Random isotopes in a harmonic two-sublattice bcc lattice: the zero-point energy

Atoms of mass 1 on the infinite two-sublattice bcc lattice (A sites at the corners of cubes and B sites at their centres) have one displacement x each. An A site (1/2 of all) has 8 neighbours, and a B site has 8 neighbours. A bond costs ½K(x_i − x_j)², with K = 1, and each site has a tether ½x². Independently, with probability 3/4, each B atom has its mass multiplied by 1/9.
Bound the quantum ground-state energy per atom, e, with ħ = 1.

Bounds and ranges, including those in percent, are rounded outwards (lower ends down, upper ends up). Gaps and other percentages come from the printed bounds.

Let ξ = 1 or 9 be the factor on a B atom's inverse mass, so that ξ_k = ⟨ξᵏ⟩ = 7, 61, 547, 4921. With D the force-constant matrix in mass-weighted coordinates, e = ½ tr √D per atom. This is 1.4788063 to 1.4788065 if every ξ = 1, and 2.9684364 to 2.9684366 if every ξ = 9. It is jointly concave in the ξ's and, as a trace norm, jointly convex in their square roots. By Jensen's inequality, the uniform crystal with ξ = 7 gives e ≤ 2.703733, and that with ξ = 25/4 = ⟨√ξ⟩² gives e ≥ 2.594883. With Φ the force constants, D has the spectrum of D′ = √Φ M⁻¹ √Φ, which is linear in the ξ's. Raising one ξ lowers D′^(−1/2), and with it the slope of e in any other, so e is also concave in the probability. Two pure domains thus give e ≥ 1/4 × 1.4788063 + 3/4 × 2.9684364 ≥ 2.596028.

At most μ₀ = 1 mode per atom can have ω > 0. The moments μ_k = tr Dᵏ per atom are sums over closed walks on the atoms. Staying has the weight 9/m on A and 9/m on B, and stepping along a bond −K/m. Using one B atom j times brings a factor ξ_j:
μ₁ = 9/2 + (9/2)ξ₁ = 36
μ₂ = 81/2 + 8ξ₁ + (81/2)ξ₂ = 2567
μ₃ = 729/2 + 108ξ₁ + 108ξ₂ + (729/2)ξ₃ = 207090
μ₄ = 6561/2 + 1296ξ₁ + 1360ξ₂ + 152ξ₁² + 1296ξ₃ + (6561/2)ξ₄ = 16955013

Now 2e sums ω over the modes, and μ_k sums ω²ᵏ. By Hölder's inequality, e ≤ ½√(μ₀μ₁) ≤ 3.0000 and e ≥ ½√(μ₁³/μ₂) ≥ 2.1316. Polynomials that are nonnegative for ω ≥ 0 and have no odd power beyond ω, summed over the modes, do better:
(ω − 3)²(ω − 9)²(ω² + 24ω + 171) = ω⁶ − 207ω⁴ + 19035ω² − 93312ω + 124659 ≥ 0, so 186624e ≤ 124659μ₀ + 19035μ₁ − 207μ₂ + μ₃, or e ≤ 2.6023.
ω(ω − 3)²(ω − 9)²(19ω³ + 456ω² + 3681ω + 10368) = 19ω⁸ − 3501ω⁶ + 198369ω⁴ − 4035015ω² + 7558272ω ≥ 0, so 15116544e ≥ 4035015μ₁ − 198369μ₂ + 3501μ₃ − 19μ₄, or e ≥ 2.5749.

Such polynomials with n double roots need the moments up to μ_2n, and the best roots are Gauss nodes. The moments are exact, from an expansion in the fluctuations of ξ with the listed number of terms.
n | μ_2n/μ_(2n−1) | terms | e ≥ | e ≤ | gap/upper bound | seconds from n − 1 to n
2 | 81.9 | 544 | 2.5774 | 2.6018 | 0.94% | 0.005
3 | 82.1 | 3333 | 2.5844 | 2.5988 | 0.55% | 0.01
4 | 82.1 | 18395 | 2.59405 | 2.59645 | 0.092% | 0.04
5 | 82.2 | 98356 | 2.59457 | 2.59620 | 0.063% | 0.2
6 | 82.2 | 507607 | 2.59577 | 2.59611 | 0.013% | 1
7 | 82.3 | 2598418 | 2.595871 | 2.596080 | 0.0081% | 7
The moments haven't caught up with the lower bound from uniform crystals, and 2.596028 ≤ e ≤ 2.596080.

The random mixture lies at most 0.0020% above two pure domains. At other probabilities, with n = 6 or the domains for the lower bound:
probability | μ₁ | μ₂ | e ≥ | e ≤ | excess over domains
0.1 | 12.6 | 419.4 | 1.627769 (domains) | 1.627843 | at most 0.0046%
0.25 | 18 | 915 | 1.851213 (domains) | 1.851349 | at most 0.0074%
0.5 | 27 | 1741 | 2.223621 (domains) | 2.223749 | at most 0.0058%
0.9 | 41.4 | 3062.6 | 2.819473 (domains) | 2.819516 | at most 0.0016%